The ground-state spin of spins 1 on an elongated triangular cupola

All 15 sites have spin s = 1. H = Σ J Sᵢ·Sⱼ over 27 bonds:
J = 2 on 1–7, 1–13, 2–8, 2–13, 3–9, 3–14, 4–10, 4–14, 5–11, 5–15, 6–12, 6–15, 7–12, 8–9, 10–11, 13–14, 13–15, 14–15
J = 1 on 1–6, 2–3, 4–5
J = −1 on 1–2, 3–4, 5–6, 7–8, 9–10, 11–12
Without diagonalizing, which total spin from 0 to 15 has the least energy E(S)? M is the total Sᶻ.

Bounds are rounded outwards (lower ones down, upper ones up). Differences and the percentage come from the printed bounds.

Lieb–Mattis fails on the loop 13–14–15–13, with its 3 antiferromagnetic bonds. A best collinear state turns 3…8, 13 down and frustrates 4–5, 10–11, 14–15, for an energy −45 + 2×5 = −35 and |M| = 1.

S(A) sums the spins on the sites A, and a ⊗ b → c gives the sizes of two spins and of their sum. In a coupled state Sᵢ acts as gᵢS(A) (projection theorem), with g = 1 at first. Joining A to B adds the energy K times the product S(A)·S(B), where K = Σ J gᵢgⱼ over the bonds between them:
  Align S(1,2) to 2: g = 1/2, inner bonds −1×1 = −1.
  Align S(3,4) to 2: g = 1/2, inner bonds −1×1 = −1.
  Align S(5,6) to 2: g = 1/2, inner bonds −1×1 = −1.
  Align S(7,8,13) to 3: g = 1/3, inner bonds −1×1 = −1.
  Align S(9,10,14) to 3: g = 1/3, inner bonds −1×1 = −1.
  Align S(11,12,15) to 3: g = 1/3, inner bonds −1×1 = −1.
  S(3,4) with S(9,10,14), 2 ⊗ 3 → 1: product (2 − 6 − 12)/2 = −8, K = 4×2×(1/3)×(1/2) = 4/3, energy −32/3; g scales by (6 − 8)/2 = −1 and 2.
  S(5,6) with S(11,12,15), 2 ⊗ 3 → 1: product (2 − 6 − 12)/2 = −8, K = 4×2×(1/3)×(1/2) = 4/3, energy −32/3; g scales by (6 − 8)/2 = −1 and 2.
  S(3,4,9,10,14) with S(5,6,11,12,15), 1 ⊗ 1 → 1: product (2 − 2 − 2)/2 = −1, K = 1×(−1/2)×(−1/2) + 2×2×(2/3)×(2/3) = 73/36, energy −73/36; g scales by 1/2 and 1/2.
  S(1,2) with S(3,4,5,6,9,10,11,12,14,15), 2 ⊗ 1 → 3: product (12 − 6 − 2)/2 = 2, K = 2×1×(−1/4)×(1/2) = −0.25, energy −0.5; g scales by (6 + 2)/12 = 2/3 and 1/3.
  S(1…6,9,10,11,12,14,15) with S(7,8,13), 3 ⊗ 3 → 0: product (0 − 12 − 12)/2 = −12, K = 4×2×(1/3)×(1/3) + 4×2×(1/9)×(1/3) = 32/27, energy −128/9.
So min E ≤ −6×1 − 2×32/3 − 73/36 − 0.5 − 128/9 = −529/12, with S = 0. A matrix-product state certifies E(0) ≤ −50.918. Any sector with a lower bound above that is out.

Split H − 4M into solvable pieces, whose minima add up to a lower bound. M′ is a piece's own M:
  −S₁·S₂ is least at 1 ⊗ 1 → 2: −1; likewise S₃·S₄ and S₅·S₆
  S₁·S₇ − M′ is least at 1 ⊗ 1 → 0: −2 − 1×0 = −2; likewise S₂·S₈, S₃·S₉, S₄·S₁₀, S₅·S₁₁ and S₆·S₁₂
  S₁·S₁₃ − M′ is least at 1 ⊗ 1 → 0: −2 − 1×0 = −2; likewise S₂·S₁₃, S₃·S₁₄, S₄·S₁₄, S₅·S₁₅ and S₆·S₁₅
  −S₇·S₈ is least at 1 ⊗ 1 → 2: −1; likewise S₉·S₁₀ and S₁₁·S₁₂
  S₇·S₁₂ − M′ is least at 1 ⊗ 1 → 0: −2 − 1×0 = −2; likewise S₈·S₉ and S₁₀·S₁₁
  S₁₃·S(1,2) is least at 1 ⊗ 2 → 1: −3; likewise S₁₄·S(3,4) and S₁₅·S(5,6)
  S(13,14,15)² − 2M′ is least at spin 0: 0 − 2×0 = 0
  S(1,12)·S(6,7) − 2M′ is least at 2 ⊗ 2 → 1: −5 − 2×1 = −7; likewise S(2,9)·S(3,8) and S(4,11)·S(5,10)
Bonds in several pieces get their full J: 2×1 = 2 on 1–7, 1–13, 7–12 (and bonds equivalent by symmetry). The pieces' fields total 2 + 2×1 = 4 on every site. Subtract the squares' s(s+1) terms, 6. The sum is −3×1 − 6×2 − 6×2 − 3×1 − 3×2 − 3×3 − 3×7 − 6 = −72, so at M = S, E(S) ≥ −72 + 4S. That reaches −50.918 at S ≈ 5.27, and excludes S ≥ 6.

A moment bound minimizes ⟨H⟩ requiring only ⟨O†O⟩ ≥ 0 for spin polynomials O of a given degree, and that S² acts as S(S+1) in the moments used. Optimality adds two facts about a sector's lowest state: ⟨[H, Sᵢ·Sⱼ×Sₖ]⟩ = 0, and ⟨[O, [H, O]]⟩ ≥ 0 for O = Σ c Sᵢ·Sⱼ. Certified bounds on E(S) (costs are for S = 0), with a dash where one wasn't run:
S | multiplets | degree 1 (21 moments, <0.1 s) ≥ | degree 2 (987, 2 s) ≥ | + optimality (987, 3 s) ≥ | trial ≤
0 | 83,097 | −79.497 | −51.947 | −51.715 | −50.918
1 | 227,475 | −78.892 | −51.334 | −51.083 | −49.794
2 | 315,420 | −77.682 | −50.032 | – | –
3 | 334,425 | −75.865 | −48.025 | – | –
4 | 295,659 | −73.441 | −45.322 | – | –
5 | 224,796 | −70.409 | −41.931 | – | –
The spins not listed are already excluded.

Degree 1 removes none; degree 2 removes S = 2 to 5; optimality removes none. E(0) is enclosed to 0.797 (1.6% of 50.918). The bounds don't decide between S = 0 and 1. The trial energy for S = 1 is 1.124 above that for 0, and E(1) is enclosed to 1.289.

Uncertified, symmetrized ⟨Sᵢ·Sⱼ⟩ at S = 0 in the last relaxation (trial state in brackets), for one bond of each symmetry class: 0.84 (0.82) on 1–2, −0.90 (−0.89) on 1–6, −1.39 (−1.38) on 1–7, −1.31 (−1.30) on 1–13, 0.63 (0.61) on 7–8, −1.39 (−1.37) on 7–12, −0.64 (−0.60) on 13–14.